Sums of squares for the gap of a 4-state chain with a matrix-product ground state

On an infinite chain with the states |0⟩, |1⟩, |2⟩, |3⟩, Ω has amplitudes ⋯A(s₁)A(s₂)⋯, where
A(0) = [[2,0], [0,0]]
A(1) = [[1,0], [0,2]]
A(2) = [[1,1], [1,0]]
A(3) = [[1,−1], [2,−2]]
In H = Σhᵢ, each h projects 2 adjacent sites on the kernel of their density matrix in Ω. Bound the bulk gap Δ.

All bounds are rounded outwards (lower ones down, upper ones up). The percentage width comes from the printed bounds, as does the factor after “at least”, which is rounded down.

The entries of A(s₁)A(s₂) give the 2-site states that occur in Ω:
(1,1): 4|00⟩ + 2|01⟩ + 2|02⟩ + 2|03⟩ + 2|10⟩ + |11⟩ + |12⟩ + |13⟩ + 2|20⟩ + |21⟩ + 2|22⟩ + 3|23⟩ + 2|30⟩ + |31⟩ − |33⟩
(1,2): 2|02⟩ − 2|03⟩ + |12⟩ − |13⟩ + 2|21⟩ + |22⟩ − 3|23⟩ − 2|31⟩ + |32⟩ + |33⟩
(2,1): 2|12⟩ + 4|13⟩ + 2|20⟩ + |21⟩ + |22⟩ + |23⟩ + 4|30⟩ + 2|31⟩ − 2|33⟩
(2,2): 4|11⟩ − 4|13⟩ + |22⟩ − |23⟩ − 4|31⟩ + 2|32⟩ + 2|33⟩
They span 4 of 16 dimensions. Products of length 1 span all 2×2 matrices and 2 sites have exactly 4 zero-energy states. So on any longer stretch those differ only by their end indices, and Ω is the infinite chain's only one. The range of h is the orthogonal complement, spanned by these vectors:
|01⟩ − |10⟩
|00⟩ − |01⟩ − |10⟩
|00⟩ − |02⟩ − |03⟩
|31⟩ + |32⟩ + |33⟩
|01⟩ − |02⟩ − |11⟩ + |20⟩ − |31⟩
|03⟩ − |11⟩ − |20⟩ + |30⟩ − |31⟩
|00⟩ + |11⟩ − |12⟩ + |13⟩ − |22⟩ − |23⟩
|01⟩ − |02⟩ − |11⟩ + |12⟩ − |13⟩ + |32⟩ − |33⟩
|01⟩ − |03⟩ + |12⟩ − |20⟩ − |22⟩ + |23⟩ + |32⟩
|03⟩ − |10⟩ + 2|12⟩ − |30⟩
|03⟩ + |10⟩ − |22⟩ − |23⟩ + |30⟩ − |32⟩ + |33⟩
|02⟩ − |11⟩ − 2|21⟩ + |30⟩ − |31⟩

The transfer map E(X) = ΣA(s)XA(s)ᵀ is [[7,0,0,2], [3,0,−1,2], [3,−1,0,2], [5,−4,−4,8]] on X₁₁,X₁₂,X₂₁,X₂₂. From (x − 1)(x − 9)(x² − 5x + 2) = 0 its top eigenvalue is λ = 9, with left eigenvector L = [[13,−4], [−4,10]] and right R = [[2,1], [1,2]]. The next in modulus is 4.56, so the correlation length is 1.47.

One site has density matrix [[104,36,62,10], [36,90,27,−27], [62,27,74,16], [10,−27,16,74]]/342. A single mode Σₓe^(ikx)(Oₓ − ⟨O⟩)Ω is orthogonal to Ω, so Δ is at most its energy f/S, where f and S are the Fourier sums over all x of ⟨O₀†HOₓ⟩ and of the connected Cₓ = ⟨O₀†Oₓ⟩. Cₓ and S come from unrounded values. The 9 best distinct bounds from the |s⟩⟨t|, with k the best multiple of π/2 or π/3 for each O:
O | ⟨O⟩ | C₀, C₁, C₂ | f | k | S | Δ ≤
|0⟩⟨0| | 52/171 | 0.212, 416/9747, 0.0126 | 0.2478 + 0.02023 cos k | 0 | 0.3464 | 0.774
|0⟩⟨1| | 2/19 | 91/361, 0.0227, 0.0106 | 0.398 − 0.000804 cos k | 0 | 0.339 | 1.18
|0⟩⟨2| | 31/171 | 0.184, 65/29241, 0.00757 | 0.2377 − 0.05394 cos k | 0 | 0.2220 | 0.828
|1⟩⟨1| | 5/19 | 70/361, 0.0328, 0.0170 | 0.2910 + 0.003766 cos k | 0 | 0.3286 | 0.898
|1⟩⟨2| | 3/38 | 0.210, 0.0305, 0.0104 | 0.323 + 0.0305 cos k | 0 | 0.312 | 1.14
|1⟩⟨3| | −3/38 | 0.210, 0.0610, 0.0226 | 0.2695 + 0.03575 cos k | 0 | 0.4191 | 0.729
|2⟩⟨1| | 3/38 | 371/1444, 0.0305, 0.0104 | 0.393 + 0.0236 cos k | 0 | 0.359 | 1.17
|3⟩⟨1| | −3/38 | 371/1444, 0.0610, 0.0226 | 0.332 + 0.0343 cos k | 0 | 0.466 | 0.787
|3⟩⟨3| | 37/171 | 0.170, −74/3249, 37/29241 | 0.207 − 0.0692 cos k | 0 | 0.132 | 1.05
Optimizing a plane wave of one tensor B that replaces the A's on 1, 2, 3, 4 sites (12, 48, 192, 768 parameters, 4 s) gives Δ ≤ 0.1456, 0.1453, 0.1453, 0.1452 at k = 0.

Lower bounds. Let εₘ be the least nonzero level of m consecutive terms with open ends. Terms more than 1 apart commute, so their products are ≥ 0, and ‖h‖ ≤ 1. Squaring the block and adding its translates, as Knabe did, then gives Δ ≥ (mεₘ − 1)/(m − 1), which no length below makes positive. Gosset and Mozgunov's weights j(m + 1 − j) on the terms give (25/18)(ε₃ − 3/10) at m = 3. More flexibly, a semidefinite program makes Σᵢⱼhᵢhⱼ/(m − |i − j|) − γΣhᵢ/m + Y⊗1 − 1⊗Y ≥ 0 on the block, where Y acts on the excited states of m − 1 terms, within each class of strings that they connect. Over all translates Y cancels and only distant products are missing, so H² ≥ γH and Δ ≥ γ.
m | largest matrix | εₘ ≥ | Gosset–Mozgunov | unknowns in Y | γ | seconds
2 | 64 | 0.4710 | none | 78 | 0.1358 | 0.07
3 | 256 | 0.3219 | 0.0304 | 1830 | 0.1424 | 5

What mattered at m = 3. Each version of that inequality is limited by a worst block state (uncertified), whose products at distance 0, 1, … add up to about the best γ, in units of its energy. With Y = 0 it has 24, 50, 26% of its energy on successive terms, whereas Y forces equal shares.
version | products by distance | γ
Y = 0 | 1.000, −1.017, 0.001 | none
no products beyond distance 1 | 1.000, −0.863 | 0.1368
full | 1.000, −0.859, 0.002 | 0.1424

So 0.1424 ≤ Δ ≤ 0.1452, a width of 1.9% of the upper bound. The level ε₃ exceeds Δ by a factor of at least 2.2. A ring of 7 sites has gap 0.144 (uncertified).